Frustrated array of π junctions on the zigzag chain: moment bootstrap

On the infinite zigzag chain (short bonds join i to i + 1, and long bonds i to i + 2), each site has a phase θ and an integer charge n = −i∂/∂θ. A site has 2 short bonds and 2 long bonds. With θ_ij = θ_i − θ_j,
H = ½ Σ n_i² + Σ_short cos θ_ij + ¼ Σ_long cos θ_ij.
Bound the ground-state energy per site, e.

Bounds and proved ranges are rounded outwards (lower ends down, upper ends up). Gaps come from the rounded bounds.

A first lower bound is an uncertainty relation. Let C + iS = −Σ_short exp i(θ − θ_j) − ¼ Σ_long exp i(θ − θ_j) around a site, so that C² + S² ≤ 25/4. For A = n − i(0.4)S, A†A ≥ 0 reads n² ≥ 0.4C − 0.16S². A site's energy is at least ½n² − ½C ≥ 0.08C² − 0.3C − 1/2, so e ≥ −25/32.

Trial states give the upper bounds −0.2073 from a mean-field product with |⟨exp iθ⟩| = 0.76; −0.2656 from a product of clusters of 4 sites; −0.2682, −0.2960, −0.2990 and −0.2990 from matrix-product states of bond dimension 2, 4, 8 and 12.

The bootstrap works with the moments of a large periodic lattice's ground state, which stays a ground state when averaged over the space group, complex conjugation, the global phase and (θ, n) → (−θ, −n). Let 1 be a neighbour of site 0 across a short bond and 2 be a neighbour across a long bond, with a prime for another such neighbour, and average over the choices. Products are Weyl-ordered. Then
e = ½⟨n²⟩ + ⟨cos(θ₀ − θ₁)⟩ + ¼⟨cos(θ₀ − θ₂)⟩.
Minimizing this under constraints that the ground state obeys gives a lower bound. For any operators O, the matrix ⟨O†O′⟩ is positive (positivity), and ⟨[H, O]⟩ = 0 (stationarity). As no O can lower the energy, the matrix G(O, O′) = ½⟨O†[H, O′] + O′†[H, O]⟩ is positive too (stability). For example,
⟨[H, n₀ exp i(θ₀ − θ₁)]⟩ = 1/2 + ½⟨cos(θ₁ − θ₁′)⟩ + ¼⟨cos(θ₁ − θ₂)⟩ − ⟨n₀n₁ cos(θ₀ − θ₁)⟩ + ⟨n₀² cos(θ₀ − θ₁)⟩ − ½⟨cos(2θ₀ − 2θ₁)⟩ − ½⟨cos(2θ₀ − θ₁ − θ₁′)⟩ − ¼⟨cos(2θ₀ − θ₁ − θ₂)⟩ = 0
⟨[H, n₀ exp i(θ₀ − θ₂)]⟩ = 1/8 + ⟨cos(θ₁ − θ₂)⟩ + (1/8)⟨cos(θ₂ − θ₂′)⟩ − ⟨n₀n₂ cos(θ₀ − θ₂)⟩ + ⟨n₀² cos(θ₀ − θ₂)⟩ − (1/8)⟨cos(2θ₀ − 2θ₂)⟩ − ⟨cos(2θ₀ − θ₁ − θ₂)⟩ − (1/8)⟨cos(2θ₀ − θ₂ − θ₂′)⟩ = 0
G(n, n) = −⟨cos(θ₀ − θ₁)⟩ − ¼⟨cos(θ₀ − θ₂)⟩
G(exp(iθ), exp(iθ)) = 1/2
G(n exp(iθ), n exp(iθ)) = 1/8 + (3/2)⟨n²⟩ − ⟨cos(θ₀ − θ₁)⟩ − ¼⟨cos(θ₀ − θ₂)⟩
G(exp(iθ), n exp(iθ)) = 1/4 + ⟨n²⟩

The first rung is positivity for the operators 1, n₀, and n_j and exp ±iθ_0j for the 4 neighbours j of site 0. Later rungs add stationarity and stability, which grow with the moments in use, and these groups of operators (not counting any that the first rung has):
phases (29 operators): exp iθ within seven steps
far (42 operators): n and exp iθ_ij on bonds with an end within two steps
two-step (20 operators): exp iθ_ik for two-step paths ijk that contain site 0
doubles (44 operators): exp 2iθ_ij on bonds at site 0, and exp ±i(θ_ji + θ_jk) for paths ijk that contain site 0
kicks (26 operators): exp iθ_i times 1, n_i, n_j or exp iθ_ij on the same bonds
currents (16 operators): n_i exp ±iθ_ij there
Each dual certificate is checked in interval arithmetic. Its residual is controlled by a priori bounds from ⟨n²⟩ ≤ 2.6, which holds because e is at most the energy of n = 0.

Each row keeps the earlier constraints. Where there was a choice, the first column shows the gap that each candidate would leave, and the best was taken. Gaps to −0.2990 are relative to the best trial state's gain over the state n = 0, which is 0.2990.
gap if added | added | moments | largest matrix | e ≥ | gap | seconds (other candidates excluded)
– | first rung | 15 | 14 | −0.3751 | 25% | 0.02
phases 25%, far 25%, two-step 25%, doubles 8.7%, kicks 13%, currents 13%, stationarity 25%, stability 25% | doubles | 166 | 58 | −0.3251 | 8.7% | 0.1
phases 8.7%, far 7.7%, two-step 7.8%, kicks 8.7%, currents 4.1%, stationarity 8.7%, stability 8.7% | currents | 206 | 74 | −0.3114 | 4.1% | 0.1
phases 4.1%, far 3.4%, two-step 3.4%, kicks 4.1%, stationarity 3.7%, stability 3.9% | far | 387 | 116 | −0.3092 | 3.4% | 0.4
phases 3.4%, two-step 3.3%, kicks 3.4%, stationarity 3.2%, stability 2.3% | stability | 782 | 116 | −0.3058 | 2.3% | 2
phases 2.3%, two-step 2.1%, kicks 2.3%, stationarity 1.7% | stationarity | 782 | 116 | −0.3041 | 1.7% | 2
phases 1.7%, two-step 1.6%, kicks 1.7% | two-step | 859 | 130 | −0.3038 | 1.6% | 3
phases 1.6%, kicks 1.6% | phases | 879 | 130 | −0.3038 | 1.6% | 3
– | kicks | 1149 | 130 | −0.3038 | 1.6% | 5
The last rung has 129 stationarity equations. Its gap is 4.1% without doubles, 3.2% without currents, 3.1% without stability, 2.1% without stationarity, 1.8% without far, 1.7% without two-step and still 1.6% without phases or without kicks.

Some optimal moments of the first and last rungs follow. They are uncertified, and quantities at an optimum use their unrounded values. Extremizing a moment on the last rung, with the energy held below the best trial state's, proves a range for it. A dash marks a first-rung moment that isn't in e, or a range that wasn't calculated.
moment | first rung | last rung | proved range
⟨n²⟩ | 0.25 | 0.36 | 0.30 to 0.41
⟨cos(θ₀ − θ₁)⟩ | −0.50 | −0.58 | −0.62 to −0.48
⟨cos(θ₀ − θ₂)⟩ | 0.00 | 0.38 | 0.14 to 0.47
⟨n₀n₁⟩ | – | −0.176 | –
⟨cos(2θ₀ − 2θ₁)⟩ | – | 0.135 | –
At the last optimum, G(exp(iθ), n exp(iθ))² ≤ G(exp(iθ), exp(iθ)) G(n exp(iθ), n exp(iθ)) reads 0.614² ≤ 0.500 × 1.16. In all, −0.3038 ≤ e ≤ −0.2990. Fitted to the last rung's moments, the operator A ≈ n₀ + 0.66i Σ_short sin θ_0j − 0.017i Σ_long sin θ_0j + 0.1i Σ_short sin 2θ_0j + 0.026i Σ_long sin 2θ_0j has ⟨A†A⟩ = 0.0041 before rounding, against 0.36 for its first term alone, so its square is a nearly tight constraint.

With doubles, currents, far, stability and stationarity added, at other Josephson couplings:
factor | e ≥ | trial state's e | ⟨n²⟩
1/4 | −0.02853 | −0.02798 | 0.043 to 0.056
1/2 | −0.0983 | −0.0960 | 0.118 to 0.173
2 | −0.8347 | −0.8260 | 0.575 to 0.659
4 | −2.0351 | −2.0286 | 0.907 to 0.956